Density-matrix bounds for CPO⁻ as C–P–O bends, (4e, 4o)

The model geometry is linear, with these bond lengths in Å: C–P 1.60; P–O 1.53. From there the angle C–P–O is set to θ = 120°, 135°, 150°, 165° and 180°. At each point H is the Coulomb Hamiltonian of 4 electrons in the 4 natural orbitals of a ¹A′ CASSCF/cc-pVDZ solution, with 13 inner orbitals (11 a′, 2 a″) kept full. This finite model is defined by its integrals in double precision, and its lower bounds say nothing about the continuum.

Orbitals at 165° (Cs labels; main atomic weights):
1 (a″): π(C–P); C 2p 50%, P 3p 41%
2 (a′): mixed; C 2p 39%, P 3p 33%
3 (a′): in-plane π*(C–P); C 2p 54%, P 3p 24%
4 (a″): π*(C–P); C 2p 49%, P 3p 43%

E(θ) is H's lowest singlet eigenvalue, in millihartree (mEh) from −453.319 hartree. The correlation energy will mean its depth below the restricted Hartree–Fock solution of H that is reached from Φ, the closed-shell determinant of these orbitals with most weight in that state. How do the lower bounds hold up along this path, and do MP2 or coupled cluster fall below them?

Energy bounds are rounded outwards (lower ones down, upper ones up), and MP2, CCSD and CCSD(T) energies towards E. The bounds' gaps, and the percentages that follow, come from the printed numbers.

⟨H⟩ is linear in the one- and two-electron density matrices (the moments), so its minimum under conditions that every state obeys is a lower bound, here certified in interval arithmetic. The minimizing moments are called the optimum. With annihilators a, occupations n = a†a and their total N, ⟨B†B⟩ ≥ 0 for any linear combination B of monomials aa (D), a†a† (Q) or a†a (G). For aaa (T1) or a†aa (T2), the three-electron terms cancel in ⟨B†B + BB†⟩ ≥ 0. The moments are spin-invariant, and obey the sum rules ⟨X(N − 4)⟩ = ⟨XS_z⟩ = 0 for X = 1 or a†a.

Full CI gives the trial state Ψ (¹A′), which is numerically exact, so the gaps below are the lower bounds' own slack.
θ | natural occupations | weight of Φ | correlation energy | E ≤
120° | 1.92 1.92 0.08 0.08 | 0.92 | 58.4 | −51.449
135° | 1.92 1.89 0.11 0.09 | 0.91 | 68.1 | −66.724
150° | 1.92 1.88 0.11 0.08 | 0.91 | 72.5 | −72.665
165° | 1.92 1.90 0.10 0.08 | 0.91 | 71.2 | −70.853
180° | 1.93 1.92 0.08 0.07 | 0.93 | 65.3 | −64.934

Lower bounds, with each gap as a share of the correlation energy:
θ | DQ | DQG | DQG+T1 | DQG+T1+T2
120° | −208.3 (269%) | −55.30 (6.6%) | −52.954 (2.6%) | −51.911 (0.79%)
135° | −240.3 (255%) | −70.95 (6.2%) | −68.424 (2.5%) | −67.321 (0.88%)
150° | −250.6 (245%) | −76.60 (5.4%) | −74.322 (2.3%) | −73.289 (0.86%)
165° | −246.4 (247%) | −74.15 (4.6%) | −72.413 (2.2%) | −71.489 (0.89%)
180° | −231.6 (255%) | −67.40 (3.8%) | −66.376 (2.2%) | −65.569 (0.97%)
mean seconds | 0.03 | 0.05 | 0.07 | 0.1

Next is the DQG optimum, uncertified. An eigenvalue is the least value of a condition's mean square over B with coefficients of norm 1 (– if above −10⁻⁵).
θ | DQG gap | largest difference from Ψ's occupations | T1 eigenvalue | T2 eigenvalue | gap closed by T1
120° | 3.851 | 0.014 | −0.016 | −0.023 | 61%
135° | 4.226 | 0.015 | −0.015 | −0.023 | 60%
150° | 3.935 | 0.013 | −0.013 | −0.021 | 58%
165° | 3.297 | 0.010 | −0.011 | −0.018 | 53%
180° | 2.466 | 0.0075 | −0.0064 | −0.011 | 42%

At 120°, Ψ has the leading weights |2200⟩ 0.921, |1111⟩ 0.025, |0220⟩ 0.023 (digits are occupations of that point's natural orbitals, in order). The DQG optimum violates T1, for example on orbitals 1 [π(C–P)], 2 [mixed], 3 [π*(C–P)] and 4 [mixed]. Take B₁ = a₄↓a₄↑a₁↑ and B₂ = a₄↑a₃↑a₂↓ (braces are anticommutators).
rounded mean of | Ψ | DQG
{B₁†, B₁} = n₁↑n₄↑n₄↓ + (1−n₁↑)(1−n₄↑)(1−n₄↓) = 1 − n₁↑ − n₄↑ − n₄↓ + n₁↑n₄↑ + n₁↑n₄↓ + n₄↑n₄↓ | 0.047 | 0.052
{B₂†, B₂} = n₂↓n₃↑n₄↑ + (1−n₂↓)(1−n₃↑)(1−n₄↑) | 0.005 | 0.001
{B₁†, B₂} = −[n₄↑ + (1−n₄↑)]a†₁↑a†₄↓a₃↑a₂↓ = −a†₁↑a†₄↓a₃↑a₂↓ | 0.016 | 0.022
For B = B₁ − 2B₂, the last column gives ⟨B†B + BB†⟩ = 0.052 + 4×0.001 − 4×0.022 = −0.032, against 0.003 in Ψ. Alone, this 2×2 block gives E ≥ −54.08, closing 32% of the gap.

At 135°, where the DQG gap is largest in mEh, Ψ has the leading weights |2200⟩ 0.907, |2020⟩ 0.034, |1111⟩ 0.029. The DQG optimum violates T1, for example on orbitals 1 [π(C–P)], 2 [mixed], 3 [in-plane π*(C–P)] and 4 [π*(C–P)]. Take B₁ = a₃↓a₃↑a₁↑ and B₂ = a₄↑a₃↑a₂↓.
rounded mean of | Ψ | DQG
{B₁†, B₁} = n₁↑n₃↑n₃↓ + (1−n₁↑)(1−n₃↑)(1−n₃↓) = 1 − n₁↑ − n₃↑ − n₃↓ + n₁↑n₃↑ + n₁↑n₃↓ + n₃↑n₃↓ | 0.056 | 0.062
{B₂†, B₂} = n₂↓n₃↑n₄↑ + (1−n₂↓)(1−n₃↑)(1−n₄↑) | 0.005 | 0.000
{B₁†, B₂} = [n₃↑ + (1−n₃↑)]a†₁↑a†₃↓a₄↑a₂↓ = a†₁↑a†₃↓a₄↑a₂↓ | 0.016 | 0.023
In the last column B₂ has a mean square of about zero, which by Cauchy–Schwarz leaves no room for such a cross term. For B = B₁ − 2B₂, ⟨B†B + BB†⟩ = 0.062 + 4×0.000 − 4×0.023 = −0.030, against 0.012 in Ψ. Alone, this 2×2 block gives E ≥ −69.57, closing 33% of the gap.

At 165°, Ψ has the leading weights |2200⟩ 0.913, |2020⟩ 0.033, |1111⟩ 0.027. The DQG optimum violates T1, for example on orbitals 1 [π(C–P)], 2 [mixed], 3 [in-plane π*(C–P)] and 4 [π*(C–P)]. Take B₁ = a₃↓a₂↑a₁↑ and B₂ = a₄↑a₁↓a₁↑.
rounded mean of | Ψ | DQG
{B₁†, B₁} = n₁↑n₂↑n₃↓ + (1−n₁↑)(1−n₂↑)(1−n₃↓) = 1 − n₁↑ − n₂↑ − n₃↓ + n₁↑n₂↑ + n₁↑n₃↓ + n₂↑n₃↓ | 0.004 | 0.006
{B₂†, B₂} = n₁↑n₁↓n₄↑ + (1−n₁↑)(1−n₁↓)(1−n₄↑) | 0.003 | −0.002
{B₁†, B₂} = [n₁↑ + (1−n₁↑)]a†₂↑a†₃↓a₄↑a₁↓ = a†₂↑a†₃↓a₄↑a₁↓ | −0.003 | −0.009
The last column's −0.002 for B₂ is already impossible, and the cross term makes it worse. For B = B₁ + B₂, ⟨B†B + BB†⟩ = 0.006 − 0.002 − 2×0.009 = −0.014, against 0.001 in Ψ. Alone, this 2×2 block gives E ≥ −73.55, closing 18% of the gap.

MP2, CCSD (iterated from the CISD amplitudes) and CCSD(T) are floating-point values for the same H, on the restricted Hartree–Fock solution that Φ relaxes to.
θ | HOMO–LUMO gap (hartree) | MP2 | CCSD | CCSD(T)
120° | 0.47 | −32.6 | −49.72 | −50.78
135° | 0.45 | −47.1 | −64.86 | −65.93
150° | 0.46 | −55.1 | −71.30 | −71.80
165° | 0.49 | −55.4 | −69.88 | −70.00
180° | 0.55 | −51.3 | −64.15 | −64.21
All the values shown lie above the upper bounds, and so above E.

One point's lower bound and another's upper bound enclose E(180°) − E(150°), which the trial energies put at 7.731.
conditions | at least | at most | width over that
DQG | −67.40 − (−72.665) = 5.265 | −64.934 − (−76.60) = 11.666 | 83%
DQG+T1 | −66.376 − (−72.665) = 6.289 | −64.934 − (−74.322) = 9.388 | 40%
DQG+T1+T2 | −65.569 − (−72.665) = 7.096 | −64.934 − (−73.289) = 8.355 | 16%
DQG+T1 proves that 150° is the lowest of these points in this orbital space, whereas DQG cannot rule out 165°.